Raising a lower bound a few operators at a time: 4 electrons in 4 orbitals of the ethylenechloronium ion with its C2–H7 bond stretched to 2.50 Å

The ethylenechloronium ion (C₂H₄Cl⁺, SMILES C1C[Cl+]1, with its heavy atoms numbered from the left), with its C2–H7 bond stretched from 1.09 to 2.50 Å. Bond lengths in Å: C2–Cl 1.80. We keep 4 electrons in 4 localized RHF/6-31G* orbitals, and freeze the other 28. Filled in the mean field: 1 = σ(C2–H7), 2 = p(Cl). Empty: 3 = σ*(C2–Cl), 4 = σ*(C2–H7).

Let a_p and b_p remove an up and a down electron from orbital p, and E_pq = a_p†a_q + b_p†b_q. Then H = Σ h_pq E_pq + ½ Σ (pq|rs) (E_pq E_rs − δ_qr E_ps) is defined by these rounded integrals, with h_pq = h_qp and (pq|rs) = (qp|rs) = (rs|pq). Any others are set to zero. That can drop small repulsion integrals, apart from their mean field, which we add to h. With that and the rounding, this H is only a model of the active space. Energies are in millihartree.
h11 = −1596, h22 = −1769, h33 = −1432, h44 = −1321, h12 = −86, h13 = −43, h14 = −192, h23 = −55, h24 = 6, h34 = −33
(11|11) = 466, (11|22) = 246, (11|33) = 374, (11|44) = 425, (22|22) = 492, (22|33) = 397, (22|44) = 214, (33|33) = 535, (33|44) = 305, (44|44) = 488
(12|12) = 7, (13|13) = 29, (14|14) = 165, (23|23) = 55, (24|24) = 7, (34|34) = 16
(11|12) = 6, (11|14) = 67, (11|23) = 53, (11|24) = 17, (11|34) = −3, (22|12) = 18, (22|13) = 24, (22|14) = 62, (22|23) = −40, (22|24) = −23, (22|34) = 19, (33|12) = 21, (33|13) = 15, (33|14) = 136, (33|23) = 46, (33|24) = −7, (33|34) = 5, (44|12) = −5, (44|13) = 2, (44|14) = −47, (44|23) = 37, (44|24) = 25, (44|34) = −7
(12|13) = 11, (12|14) = 17, (12|23) = 5, (12|34) = 8, (13|14) = 2, (13|24) = 5, (13|34) = 19, (14|23) = 29, (14|24) = −11, (14|34) = 4, (23|24) = 9, (23|34) = −5, (24|34) = 2

E₀ is the lowest energy of this finite-basis H for N↑ = 2 up and N↓ = 2 down electrons. Write u_p = a_p†a_p and d_p = b_p†b_p for the occupations. ⟨H⟩ is linear in the moments, the expectation values of normal-ordered products, which make up the reduced density matrices (RDMs). As H is real, we can take the state to be real, so that a product and its adjoint have the same moment. We also average every state over exchanging up and down, so that ⟨d1⟩ = ⟨u1⟩ and so on. Minimizing ⟨H⟩ over all values of the moments that meet a chosen set of necessary conditions is a semidefinite program, and gives a lower bound (the variational 2-RDM method, or bootstrap).

The N-representability conditions that we impose are:
- Sum rules: ⟨(N↑ − 2)X⟩ = ⟨(N↓ − 2)X⟩ = 0, where X is 1, a_p†a_q or b_p†b_q.
- Box bounds: a product of occupations has a moment between 0 and 1, and any other moment is within ±0.5.
- ⟨A†A⟩ ≥ 0 for each single operator A that is a product of one or two creators or annihilators.
- The square O†O has ⟨O†O⟩ ≥ 0 for every real combination O of the operators in a chosen basis, so that their moment matrix ⟨A†B⟩ is positive semidefinite. It has a block for each way of changing N↑ and N↓, up to exchanging them: a†a (with b†b and 1), a†b, aa, ba, a†a†, a†b†, a and a†. Complete blocks give the P (pair), Q (hole pair) and G (particle–hole) conditions.

This H is small enough to diagonalize, so we do that first. To make a trial state, we take the main kets of the exact lowest state, and optimize and round their amplitudes. This trial state, which we don't normalize, gives an upper bound. In its kets, pq creates the singlet pair a_p†b_q† + a_q†b_p†, and pp creates a_p†b_p†.
ψ = 200|11 22⟩ − 76|22 44⟩ − 22|14 22⟩ − 10|11 33⟩ − 10|12 44⟩ − 6|14 23⟩ + 5|11 23⟩ − 4|22 33⟩ + 4|33 44⟩ − 3|13 24⟩ − 2|11 34⟩ − 2|11 44⟩ + 2|14 33⟩ − 2|23 44⟩
Its energy is U ≈ −4872.004, and its correlation energy, counted from its first ket, is 70. The orbitals hold 1.73, 1.99, 0.01 and 0.28 electrons, each rounded separately. By the gap we mean U minus the lower bound, and by a gain or loss a rise or fall of the lower bound. We also solve with complete blocks beforehand, and use that bound and E₀ to judge our progress and decide when to stop.

We start with an empty basis. The bound is then −7328.

At each step we look for single operators or small groups that would rule out the current minimizer, and shortlist them, mainly by cheap estimates that use ψ. We try each candidate by solving again, and keep the one that raises the bound most per operator. Those that we show or work through are picked afterwards: the winner, and a sample that favours large gains and violations. Choices are made before rounding, and ties or very near ties are broken arbitrarily. Gains, losses and computed bounds follow from the rounded gaps, so a very small gain or loss shows as zero. Moments, matrix entries, weights and other diagnostics are each rounded from unrounded values, so they can disagree in the last digits, or show as zero when small. Numbers are computed in floating point unless they are called proved. Proved bounds are rounded outwards, and the windows between them come from the printed numbers, as do percentages. By the minimizer we mean the optimal moments, taken near their analytic centre if they aren't unique.

In tables, O combines the new operators, and perhaps some already in the basis, so that its square has a negative average at the minimizer.

Steps 1 to 18, showing only what we keep:
step | gap | add | O | ⟨O†O⟩ | in ψ | gain
1 | 2456 | a2†b2†, a2†b3†, a2†b4† | a2†b3† − 0.8 a2†b2† + 0.8 a2†b4† | −3.8 | 0.01 | 402
2 | 2054 | a1†a4, u3, b1†b4 | a1†a4 + u3 + b1†b4 | −3.0 | 0.30 | 417
3 | 1637 | a2†a3, b3†b2 | a1†a4 + a2†a3 + 0.6 b3†b2 | −1.8 | 0.42 | 232
4 | 1405 | u4 | a2†a3 − 0.9 u4 + 0.6 b1†b4 | −1.0 | 0.12 | 146
5 | 1259 | b4†b1 | a2†a3 + 0.7 b4†b1 | −0.41 | 0.39 | 186
6 | 1073 | a2†a1 | a2†a1 − a2†a3 | −1.0 | 0.01 | 189
7 | 884 | b2†b4 | b2†b4 + 0.8 a2†a3 − 0.6 a1†a4 | −1.3 | 0.05 | 108
8 | 776 | b2†b3 | b2†b3 − 0.8 b2†b4 + 0.7 a2†a3 | −1.3 | 0.01 | 89
9 | 687 | b1†b3 | b1†b3 − 0.8 b2†b4 + 0.5 u3 | −1.2 | <0.01 | 79
10 | 608 | a4†a3 | a4†a3 + 0.8 b1†b3 + 0.8 b2†b4 | −1.5 | 0.01 | 74
11 | 534 | b2†b1 | b2†b1 + 0.8 a2†a1 − 0.6 u4 | −1.0 | 0.03 | 61
12 | 473 | a3†a1 | a3†a1 + 0.9 b2†b4 + 0.7 b1†b4 | −1.2 | 0.89 | 62
13 | 411 | b4†b3 | b4†b3 + 0.7 a4†a3 + 0.6 u3 | −0.92 | 0.010 | 69
14 | 342 | u1 | u1 − b1†b3 − 0.8 b2†b1 | −1.1 | 0.87 | 58
15 | 284.2 | d2 | a1†a4 − d2 − 0.8 a3†a1 + 0.7 b4†b1 | −0.90 | 1.8 | 60.0
16 | 224.2 | a2†a4 | a2†a4 + 0.7 b1†b3 + 0.7 b2†b4 | −1.3 | <0.01 | 53.7
17 | 170.5 | a3†a4 | a3†a4 + 0.9 b2†b4 + 0.9 b4†b3 | −1.3 | 0.16 | 38.1
18 | 132.4 | a4†a1 | b1†b4 + 0.9 a1†a4 + 0.8 a4†a1 + 0.8 b4†b1 − 0.7 u4 | −0.51 | 0.44 | 41.7

The dual solution is a certificate: it writes ⟨H⟩ as the bound plus nonnegative terms, such as weighted squares. A term's slack is its value in ψ, so the slacks add up to the gap and show where the bound, or ψ, falls short. In a tight certificate, an operator's square can therefore have a large weight only if the operator nearly annihilates ψ. A certificate's split into squares isn't unique, so squares that we quote in different places can come from different splits.

Step 19. The gap is 90.7. We try 31 candidates, and show 10.
Terms with most slack, taking at most one from each block: 58(0.5 + ⟨a1†b3†b1a3⟩) has 29; the square of b1†b4 + 0.71 a1†a4 − 0.68 u4 + 0.58 a4†a1 + … with weight 158 has 16; 14(0.5 + ⟨a1†b1†b2a2⟩) has 7.
(a) The minimizer has ⟨a1†b3†b1a3⟩ = −0.5 (0.00 in ψ; coefficient 58 in ⟨H⟩, counting every term with this moment), ⟨u3⟩ = 0.05 and ⟨u1u3⟩ = 0.03. For O = a1†a3 + b1†b3,
⟨O†O⟩ = 2[⟨u3⟩ − ⟨u1u3⟩] + 2⟨a1†b3†b1a3⟩ = 0.04 − 1.00 = −0.96, against 0.002 in ψ.
Adding a1†a3 would constrain ⟨a1†b3†b1a3⟩, whose box-bound term has slack 29. It gains 29.2.
(b) The minimizer has ⟨u1d3⟩ = 0.03. For O = b3a1 + b1a3,
⟨O†O⟩ = 2⟨u1d3⟩ + 2⟨a1†b3†b1a3⟩ = 0.06 − 1.00 = −0.94, against 0.006 in ψ.
Adding b3a1 and b1a3 would constrain ⟨a1†b3†b1a3⟩, whose box-bound term has slack 29. They gain 27.0.
(c) The minimizer has ⟨a1†b1†b2a2⟩ = −0.5 (0.00 in ψ; coefficient 14 in ⟨H⟩), ⟨u1d1⟩ = 0.54 (0.85 in ψ), ⟨u1⟩ = 0.77, ⟨u2⟩ = 0.93 and ⟨u2d2⟩ = 0.87. For O = a1†b1† + a2†b2†,
⟨O†O⟩ = [1 − 2⟨u1⟩ + ⟨u1d1⟩] + [1 − 2⟨u2⟩ + ⟨u2d2⟩] + 2⟨a1†b1†b2a2⟩ = 0.00 + 0.01 − 1.00 = −0.99, against 0.13 in ψ.
Adding a1†b1† would constrain ⟨a1†b1†b2a2⟩, whose box-bound term has slack 7. It gains 7.0.
Gains from other candidates: the constant → 2.7; a1†a2 → 13.4; u2 → 2.7; d4 → 14.3; a1†b1 and a3†b3 → 21.9; a1†b2 and a2†b1 → 6.2; b1a1, b2a2 and b4a4 → 24.1.
We keep a1†a3, which moves an electron from σ*(C2–Cl) to σ(C2–H7). Since a1†a3 takes an electron from the nearly empty σ*(C2–Cl), it nearly annihilates ψ, and its square averages to only 0.0012 there. The new certificate has a1†a3 in the square of a2†a3 + 0.97 b1†b4 + 0.92 b1†b3 + 0.91 a1†a3 + …, with weight 35, and its cross terms with a1†a3 supply all of the coefficient 58 of ⟨a1†b3†b1a3⟩ in ⟨H⟩.

Step 20. The gap is 61.5. We try 30 candidates, and show 8.
Terms with most slack: the square of b1†b4 − 0.67 u4 + 0.63 a1†a4 + 0.56 a4†a1 + … with weight 175 has 15; 14(0.5 + ⟨a1†b1†b2a2⟩) has 7; 14(0.5 + ⟨a2†b2†b4a4⟩) has 7.
The off-diagonal moments that lower the minimizer's energy most, relative to ψ, are ⟨a1†a4⟩ = −0.01 (−0.06 in ψ; coefficient −768 in ⟨H⟩), ⟨a1†a2⟩ = 0.10 (0.02 in ψ; coefficient −344 in ⟨H⟩), ⟨a2†b2†b3a3⟩ = −0.21 (−0.05 in ψ; coefficient 110 in ⟨H⟩) and ⟨a1†b1†b4a4⟩ = −0.36 (−0.32 in ψ; coefficient 330 in ⟨H⟩).
The minimizer has ⟨u1⟩ = 0.769 (0.86 in ψ), ⟨a1†a2⟩ = 0.100 (0.02 in ψ; coefficient −344 in ⟨H⟩), ⟨u2⟩ = 0.93, ⟨u3⟩ = 0.056, ⟨u1u2⟩ = 0.728, ⟨u1u3⟩ = 0.030, ⟨u2u3⟩ = 0 and ⟨u3a1†a2⟩ = 0.023. For O = a2†a1 − 0.5 u3 + 0.4 u1 − 0.4 u2,
⟨O†O⟩ = [⟨u1⟩ − ⟨u1u2⟩] + 0.25⟨u3⟩ + 0.16⟨u1⟩ + 0.16⟨u2⟩ − ⟨u3a1†a2⟩ − 0.8⟨a1†a2⟩ − 0.4⟨u1u3⟩ + 0.4⟨u2u3⟩ − 0.32⟨u1u2⟩ = 0.327 (diagonal) − 0.348 (cross terms) = −0.021, against 0.016 in ψ.
Adding u2 gains 3.2.
Other candidates:
add | O | ⟨O†O⟩ | in ψ | gain
b1†b2 | a2†a1 + 0.8 b1†b2 | −0.63 | 0.10 | 13.0
d4 | a2†a1 + 0.7 a1†a4 − 0.6 d4 − 0.4 u4 + 0.4 b4†b1 + 0.2 u1 | −0.075 | 0.12 | 14.2
a1†b2, a2†b1 | a2†b1 − 0.8 a1†b2 | −0.67 | 0.095 | 6.3
b1a1, b2a2, b4a4 | b4a4 + 0.6 b1a1 + 0.6 b2a2 | −0.89 | 0.39 | 24.1
a1†b1† | a1†b1† + a2†b2† | −1.0 | 0.13 | 7.0
a1†b1†, a4†b4† | a2†b2† + 0.9 a1†b1† + 0.6 a4†b4† | −1.7 | 0.06 | 24.5
a1†b2† | a2†b2† + 0.6 a1†b2† | −0.029 | 0.0041 | 2.5
We keep d4, which counts the down electrons in σ*(C2–H7). The new certificate has d4 in the square of b1†b4 + 0.93 a1†a4 − 0.75 u4 − 0.54 d4 + 0.44 a4†a1 + …, with weight 123, and its cross terms with d4 supply −182 of the coefficient −188 of ⟨d4a1†a4⟩ in ⟨H⟩.

Step 21. The gap is 47.3. We try 27 candidates, and show 11.
(a) The minimizer has ⟨a2†b2†b4a4⟩ = −0.5 (−0.01 in ψ; coefficient 14 in ⟨H⟩), ⟨a1†b1†b2a2⟩ = −0.5 (0.00 in ψ; coefficient 14 in ⟨H⟩), ⟨u1d1⟩ = 0.65, ⟨u2d2⟩ = 0.90, ⟨u4d4⟩ = 0 and ⟨a1†b1†b4a4⟩ = −0.37. For O = b4a4 + 0.6 b1a1 + 0.6 b2a2,
⟨O†O⟩ = ⟨u4d4⟩ + 0.36⟨u1d1⟩ + 0.36⟨u2d2⟩ + 1.2⟨a1†b1†b4a4⟩ + 1.2⟨a2†b2†b4a4⟩ + 0.72⟨a1†b1†b2a2⟩ = 0.00 + 0.23 + 0.32 − 0.44 − 0.60 − 0.36 = −0.85, against 0.39 in ψ.
Adding b1a1, b2a2 and b4a4 gains 14.3.
(b) The minimizer has ⟨u2⟩ = 0.95, ⟨u4⟩ = 0.19 and ⟨u2u4⟩ = 0.15. For O = a2†a4 + 0.5 b4†b2,
⟨O†O⟩ = [⟨u4⟩ − ⟨u2u4⟩] + 0.25[⟨u2⟩ − ⟨u2u4⟩] + ⟨a2†b2†b4a4⟩ = 0.04 + 0.20 − 0.50 = −0.26, against 0.21 in ψ.
Adding b4†b2 gains 11.9.
Gains from other candidates: a1†a2 → 11.2; b1†b2 → 11.2; d3 → 6.0; a1†b2 and a2†b1 → 6.0; a2†b4 and a4†b2 → 5.6; a1†b1† → 7.0; a1†b1† and a4†b4† → 19.2; a3†b3† → 4.7; a4†b4† → 6.8.
We keep b4†b2, which moves an electron from p(Cl) to σ*(C2–H7).

If a square averages to −v at the minimizer, forcing it up to zero should raise the bound by about kv²/2, where k is its stiffness. A new operator often gains more than that, since it allows other squares too. One extra solve gives the stiffness of every square: 1/k = gᵀ(∇²Φ)⁻¹g, where g is the gradient of that average with respect to the independent moments, and Φ = −μ Σ log det is the interior-point solver's barrier, summed over the blocks and scalar inequalities, at the central path's point with μ = gap/200. These estimates can be a poor guide, so we leave them out at steps where box bounds account for much of the gap, and out of a step's table, or its set of worked examples, if that has an estimate far above the gap.

Step 22. The gap is 35.4. We try 29 candidates, and show 9.
Slack in each block or other part of the certificate, leaving out any that rounds to zero: box bounds 7.5, single operators 3.8, a†a 23.8, a†b† 0.3.
The minimizer has ⟨a1†b1†b2a2⟩ = −0.5 (0.00 in ψ; coefficient 14 in ⟨H⟩), ⟨u1⟩ = 0.82, ⟨u2⟩ = 0.96 and ⟨u1u2⟩ = 0.80. For O = b2†b1 + 0.9 a1†a2,
⟨O†O⟩ = [⟨u1⟩ − ⟨u1u2⟩] + 0.81[⟨u2⟩ − ⟨u1u2⟩] + 1.8⟨a1†b1†b2a2⟩ = 0.02 + 0.13 − 0.90 = −0.75, against 0.12 in ψ.
Adding a1†a2 would give the enlarged matrix the lowest eigenvalue −0.43, whose eigenvector's square has stiffness 1000, which suggests a gain of 92, except that a gain can't exceed the gap. It gains 10.3.
Other candidates:
add | O | ⟨O†O⟩ | in ψ | gain
1 | a2†a1 + 0.9 u1 + 0.6 u4 − 0.9 | −0.017 | 0.010 | 2.6
a3†a2 | b1†b3 − b2†b3 − 0.3 a3†a2 + 0.2 a3†a1 | −0.017 | 0.091 | 1.1
a1†b2, a2†b1 | a2†b1 − 0.9 a1†b2 | −0.75 | 0.12 | 6.2
a1†b4, a4†b1 | a1†b4 − 0.4 a4†b1 | −0.17 | 0.003 | 4.1
a4a1, a4a2 | a4a1 − 0.3 a4a2 | −0.012 | 0.0049 | 2.3
b1a1, b2a2, b4a4 | b4a4 + 0.6 b1a1 + 0.3 b2a2 | −0.33 | 0.13 | 8.6
a1†b1† | a1†b1† + a2†b2† | −1.0 | 0.13 | 7.0
a3†b3† | a2†b2† + 0.2 a3†b3† | −0.029 | 0.022 | 3.8
We keep a1†a2, which moves an electron from p(Cl) to σ(C2–H7). The new certificate has a1†a2 in the square of u4 − 0.92 d2 + 0.9 u1 − 0.26 a1†a2 + …, with weight 201.

Step 23. The gap is 25.14. We try 27 candidates.
As a check, we then solve for each operator not yet in block a†a, with these gains: the constant → 2.55; u2 → 2.55; a3†a2 → 0.58; a4†a2 → 0.82; d1 → 0.54; b1†b2 → 1.43; b3†b1 → 0.41; d3 → 3.93; b3†b4 → 0.23.
And for each not yet in block a†b†: a1†b1† → 0.11; a1†b2† → 0.17; a1†b3† → 0.03; a1†b4† → 0.05; a2†b1† → 0.15; a3†b1† → 0.07; a3†b2† → 0.08; a3†b3† → 2.25; a3†b4† → 0.08; a4†b1† → 0.02; a4†b2† → 0.00; a4†b3† → 0.09; a4†b4† → 0.27.
The best of these is also the best of our candidates. We keep d3, which counts the down electrons in σ*(C2–Cl).

Step 24. The gap is 21.21. We try 26 candidates, and show 10.
(a) The minimizer has ⟨u2d2⟩ = 0.969 (0.989 in ψ) and ⟨a2†b2†b3a3⟩ = −0.11 (−0.05 in ψ; coefficient 110 in ⟨H⟩). For A = a2†b2† and B = a3†b3†,
⟨A†A⟩ = 1 − 2⟨u2⟩ + ⟨u2d2⟩ = 0.002
⟨A†B⟩ = ⟨a2†b2†b3a3⟩ = −0.113, ⟨B†B⟩ = 1 − 2⟨u3⟩ + ⟨u3d3⟩ = 0.97
So O = A + 0.1B has ⟨O†O⟩ = −0.011, against 0.0027 in ψ.
Adding a3†b3† would give eigenvalue −0.012 and stiffness 22000, so we expect 1.6. It gains 1.88.
(b) The minimizer has ⟨u4d4⟩ = 0 (0.13 in ψ), ⟨u1d1⟩ = 0.66 and ⟨a1†b1†b4a4⟩ = −0.36. For O = b4a4 + 0.4 b1a1,
⟨O†O⟩ = ⟨u4d4⟩ + 0.16⟨u1d1⟩ + 0.8⟨a1†b1†b4a4⟩ = 0.000 + 0.106 − 0.288 = −0.182, against 0.005 in ψ.
Adding b1a1 and b4a4 would give eigenvalue −0.16 and stiffness 1000, so we expect 13. They gain 5.70.
(c) The minimizer has ⟨u1d4⟩ = 0.1721 (0.01 in ψ), ⟨u1⟩ = 0.8280, ⟨u4⟩ = 0.1721, ⟨u1u4⟩ = 0.0001, ⟨u1d1⟩ = 0.6597 and ⟨u4d4⟩ = 0. For O = u1 + u4 − d1 − d4,
⟨O†O⟩ = 2⟨u1⟩ + 2⟨u4⟩ + 4⟨u1u4⟩ − 2⟨u1d1⟩ − 4⟨u1d4⟩ − 2⟨u4d4⟩ = 1.6560 + 0.3442 + 0.0004 − 1.3194 − 0.6884 + 0.0000 = −0.0072, against 0.0059 in ψ.
Adding d1 would give eigenvalue −0.0091 and stiffness 5500, so we expect 0.23. It gains 1.44.
Gains from other candidates: the constant → 1.44; u2 → 1.44; a1†b4 and a4†b1 → 5.41; a2†b3 and a3†b2 → 1.59; a1†b1† → 0.25; a1†b1† and a4†b4† → 5.34; a1†b2† → 0.14.
We keep b1a1 and b4a4. To see why b4a4 and b1a1 go together, note that b4a4|22 44⟩ = b1a1|11 22⟩. These kets have amplitudes −76 and 200 in ψ, so they cancel in b4a4 + 0.38 b1a1. Its square averages to 0.0044 in ψ, against 0.13 for b4a4 alone. The new certificate has b1a1 in the square of b4a4 + 0.4 b1a1, with weight 59.

Step 25. The gap is 15.51. We try 41 candidates, and show 11.
Terms with most slack: the square of a1†a4 + 0.65 b1†b4 − 0.57 d4 + 0.41 b4†b1 + … with weight 219 has 7.9.
(a) The minimizer has ⟨a1†b1†b3a3⟩ = −0.082 (−0.02 in ψ; coefficient 58 in ⟨H⟩), ⟨u1d1⟩ = 0.79 and ⟨u3d3⟩ = 0.001. For O = b3a3 + 0.1 b1a1,
⟨O†O⟩ = ⟨u3d3⟩ + 0.01⟨u1d1⟩ + 0.2⟨a1†b1†b3a3⟩ = 0.0010 + 0.0079 − 0.0164 = −0.0075, against 0.0080 in ψ.
Adding b3a3 would give eigenvalue −0.058 and stiffness 670, so we expect 1.1. It gains 1.03.
(b) The minimizer has ⟨u2d2⟩ = 0.966 (0.989 in ψ). For A = a2†b2†, B = a2†b3† and C = a4†b4†,
⟨A†A⟩ = 1 − 2⟨u2⟩ + ⟨u2d2⟩ = 0.0016
⟨A†B⟩ = −⟨a2†a3⟩ + ⟨d2a2†a3⟩ = 0.0049, ⟨B†B⟩ = 1 − ⟨u2⟩ − ⟨u3⟩ + ⟨u2d3⟩ = 0.018
⟨A†C⟩ = ⟨a2†b2†b4a4⟩ = −0.048, ⟨B†C⟩ = ⟨a2†b3†b4a4⟩ = 0.00, ⟨C†C⟩ = 1 − 2⟨u4⟩ + ⟨u4d4⟩ = 0.78
So O = A − 0.2B + 0.06C has ⟨O†O⟩ = −0.0026, against 0.0044 in ψ.
Adding a4†b4† would give eigenvalue −0.0026 and stiffness 25000, so we expect 0.08. It gains 0.18.
(c) The minimizer has ⟨a1†a4⟩ = −0.006 (−0.06 in ψ; coefficient −768 in ⟨H⟩), ⟨u1d4⟩ = 0.044 (0.014 in ψ), ⟨u1⟩ = 0.830, ⟨u4⟩ = 0.172, ⟨u1d1⟩ = 0.794, ⟨d1a1†a4⟩ = −0.078 and ⟨a1†b1†b4a4⟩ = −0.315. For O = a1†b4 − 0.8 a1†b1 − 0.3 a4†b1,
⟨O†O⟩ = [⟨u4⟩ − ⟨u1d4⟩] + 0.64[⟨u1⟩ − ⟨u1d1⟩] + 0.09[⟨u1⟩ − ⟨u1d4⟩] − 1.6[⟨a1†a4⟩ − ⟨d1a1†a4⟩] + 0.6⟨a1†b1†b4a4⟩ − 0.48⟨d1a1†a4⟩ = 0.128 + 0.023 + 0.071 − 0.115 − 0.189 + 0.037 = −0.045, against 0.0043 in ψ.
Adding a1†b1, a1†b4 and a4†b1 would give eigenvalue −0.026 and stiffness 11000, so we expect 3.7. They gain 3.60.
Gains from other candidates: the constant → 1.58; a3†a2 → 0.58; b3†b4 → 0.20; b4a1 → 3.54; b1a2 → 0.24; b1a4 → 3.54; a2†b1† → 0.14; a3†b3† → 1.80.
We keep b4a1, which takes a pair from σ(C2–H7) and σ*(C2–H7). The new certificate has b4a1 in the square of b4a4 − 0.73 b4a1 + 0.32 b1a1, with weight 135.

Step 26. The gap is 11.97. We try 39 candidates.
As a check, we then solve for each operator not yet in block a†a, with these gains: the constant → 1.83; u2 → 1.83; a3†a2 → 0.66; a4†a2 → 0.87; d1 → 1.83; b1†b2 → 1.56; b3†b1 → 0.27; b3†b4 → 0.22.
And for each not yet in block ba: b2a1 → 0.45; b3a1 → 0.13; b1a2 → 0.59; b2a2 → 0.17; b3a2 → 0.08; b4a2 → 0.52; b1a3 → 0.00; b2a3 → 0.00; b3a3 → 1.59; b4a3 → 0.06; b1a4 → 1.67; b2a4 → 0.11; b3a4 → 0.01.
And for each not yet in block a†b†: a1†b1† → 0.05; a1†b2† → 0.15; a1†b3† → 0.00; a1†b4† → 0.01; a2†b1† → 0.16; a3†b1† → 0.03; a3†b2† → 0.18; a3†b3† → 1.72; a3†b4† → 0.07; a4†b1† → 0.00; a4†b2† → 0.07; a4†b3† → 0.11; a4†b4† → 0.15.
The best of these is also the best of our candidates. We keep the constant.

Step 27. The gap is 10.14. We try 36 candidates, and show 8.
Slack by part: a†a 8.8, ba 0.9, a†b† 0.4.
add | lowest eigenvector of the enlarged matrix | eigenvalue −v | eigenvector's square in ψ | k | kv²/2 | gain
a3†a2 | 0.7 b2†b3 + 0.4 a2†a3 + 0.3 a1†a4 + 0.07 a3†a2 + … | −0.0020 | 0.0039 | 120000 | 0.24 | 0.38
b1†b2 | 0.4 b4†b3 + 0.4 d2 + 0.3 d3 + 0.2 b1†b2 + … | −0.0034 | 0.0053 | 65000 | 0.38 | 0.88
a1†b3, a3†b1 | a1†b3 − 0.1 a3†b1 | −0.0092 | 0.0075 | 7300 | 0.31 | 0.15
a1†b4, a4†b1, a4†b4 | 0.8 a1†b4 + 0.6 a4†b4 − 0.2 a4†b1 | −0.0066 | 0.0017 | 19000 | 0.41 | 0.39
a2†b3, a3†b2 | a2†b3 − 0.09 a3†b2 | −0.0067 | 0.0022 | 21000 | 0.47 | 0.46
b3a3 | 0.8 b3a3 + 0.6 b4a4 + 0.3 b1a1 − 0.07 b4a1 | −0.053 | 0.0060 | 610 | 0.86 | 1.76
b1a4 | 0.6 b4a4 − 0.5 b4a1 − 0.5 b1a4 + 0.1 b1a1 | −0.018 | 0.0039 | 4400 | 0.71 | 1.55
a3†b3† | a2†b2† − 0.1 a2†b4† + 0.09 a3†b3† − 0.08 a2†b3† | −0.0079 | 0.0022 | 36000 | 1.1 | 1.26
We keep b3a3, which takes a pair from σ*(C2–Cl). Since b3a3 takes an electron from the nearly empty σ*(C2–Cl), it nearly annihilates ψ, and its square averages to only 0.0030 there. The new certificate has b3a3 in the square of b3a3 + 0.21 b4a1 + 0.14 b1a1 + 0.1 b4a4, with weight 142, and its cross terms with b3a3 supply 39 of the coefficient 58 of ⟨a1†b1†b3a3⟩ in ⟨H⟩.

With 33 operators added, the bound is −4880.38 and the gap is 8.38. We stop here to keep the program small.

To judge what completing one block would gain, we can add up kv²/2 over the negative eigenvectors that it would have at the last minimizer:
block | lowest eigenvalue | Σ kv²/2 | gain
a†a | −0.0089 | 0.69 | 1.86
a†b | −0.030 | 1.4 | 3.85
aa | −0.0032 | 0.34 | 0.43
ba | −0.032 | 1.6 | 5.18
a†a† | −0.0032 | 0.34 | 0.43
a†b† | −0.031 | 1.6 | 4.08
Completing every block, which gives all of P, Q and G, would leave a gap of 1.430. Adding the T1 and T2 conditions as well, ⟨O†O + OO†⟩ ≥ 0 for every cubic O, would leave 0.180.

To see which of the first 18 choices still matter, we take each out of the final basis in turn:
operators | gain when added | loss if removed now
a2†b2†, a2†b3†, a2†b4† | 402 | 0.04
a1†a4, u3, b1†b4 | 417 | 270.7
a2†a3, b3†b2 | 232 | 123.5
u4 | 146 | 8.41
b4†b1 | 186 | 24.6
a2†a1 | 189 | 7.37
b2†b4 | 108 | 7.37
b2†b3 | 89 | 55.4
b1†b3 | 79 | 33.0
a4†a3 | 74 | 16.85
b2†b1 | 61 | 14.35
a3†a1 | 62 | 0.84
b4†b3 | 69 | 16.43
u1 | 58 | 7.81
d2 | 60.0 | 3.64
a2†a4 | 53.7 | 14.10
a3†a4 | 38.1 | 0.58
a4†a1 | 41.7 | 24.2

A cheaper search takes the candidate with the highest score per operator at each step, without trying the others. Let −v be the lowest eigenvalue that the candidate's block would have at the minimizer, and s the average in ψ of that eigenvector's square. From the same start, each score picks up to 13 operators, and stops sooner if it finds no candidate that fits. These are its picks, and the gap after each:
By the violation v: a2†b2†, a2†b3†, a3†b2† and a4†b2† → 1981; a1†b3† → 1901; a1†b2† → 1761; a1†b1† → 1650; a4†b1† → 1556; a3†b3† → 1402; a4†b3† → 1306; a4†b4† → 939; a1†b4† → 666; a3†b1† → 577.
By the relative violation v/(v + s): a3a2 and a4a3 → 2452; a4a1 → 2404; a3a1 → 2264; a4a2 → 2108; a2a1 → 1959; a2†b3 and a3†b3 → 1942; a2†b2 → 1725; a1†b3 → 1666; a2†b1 → 1573; a4†b3 → 1359; a2†b4 → 1184.
By their product v²/(v + s): a2†b2†, a2†b3†, a3†b2† and a4†b2† → 1981; a3†b1† → 1943; a2†b1† → 1813; a1†b1† → 1702; a4†b1† → 1636; a1†b4† → 1415; a4†b4† → 1189; a3†b4† → 908; a3†b3† → 714; a1†b3† → 583.
The search above left 687 after 13 operators.

The sum-of-squares certificate for the conditions that we chose, rounded to rational numbers and verified in exact arithmetic, proves E₀ ≥ −4880.38. These are some of its main squares:
weight | operator | slack
652 | a2†a3 + 0.52 u1 + 0.47 u4 − 0.29 d2 + … | 1.5
312 | u4 + 0.95 u1 − 0.36 d2 − 0.6 + … | 1.3
150 | a1†a4 + 0.89 b1†b4 − 0.51 d4 + 0.46 d3 + … | 2.8
146 | b4a4 − 0.72 b4a1 + 0.32 b1a1 + 0.1 b3a3 | 0.9
141 | b3a3 + 0.29 b4a1 + 0.11 b1a1 | 0.8
36 | b2†b1 − 0.65 d3 − 0.49 d2 + 0.46 a4†a3 + … | 0.3
Note that u1|11 22⟩ = d2|11 22⟩. So this ket of ψ is annihilated by u1 − d2. Its square averages to 0.14 in ψ, against 0.86 for u1 alone.

With the trial state, we have proved −4880.38 ≤ E₀ ≤ −4872.00, a window of 8.38, or 12% of ψ's correlation energy. Our earlier diagonalization gave E₀ ≈ −4872.18, so the lower bound is off by 8.20 and the upper by 0.18.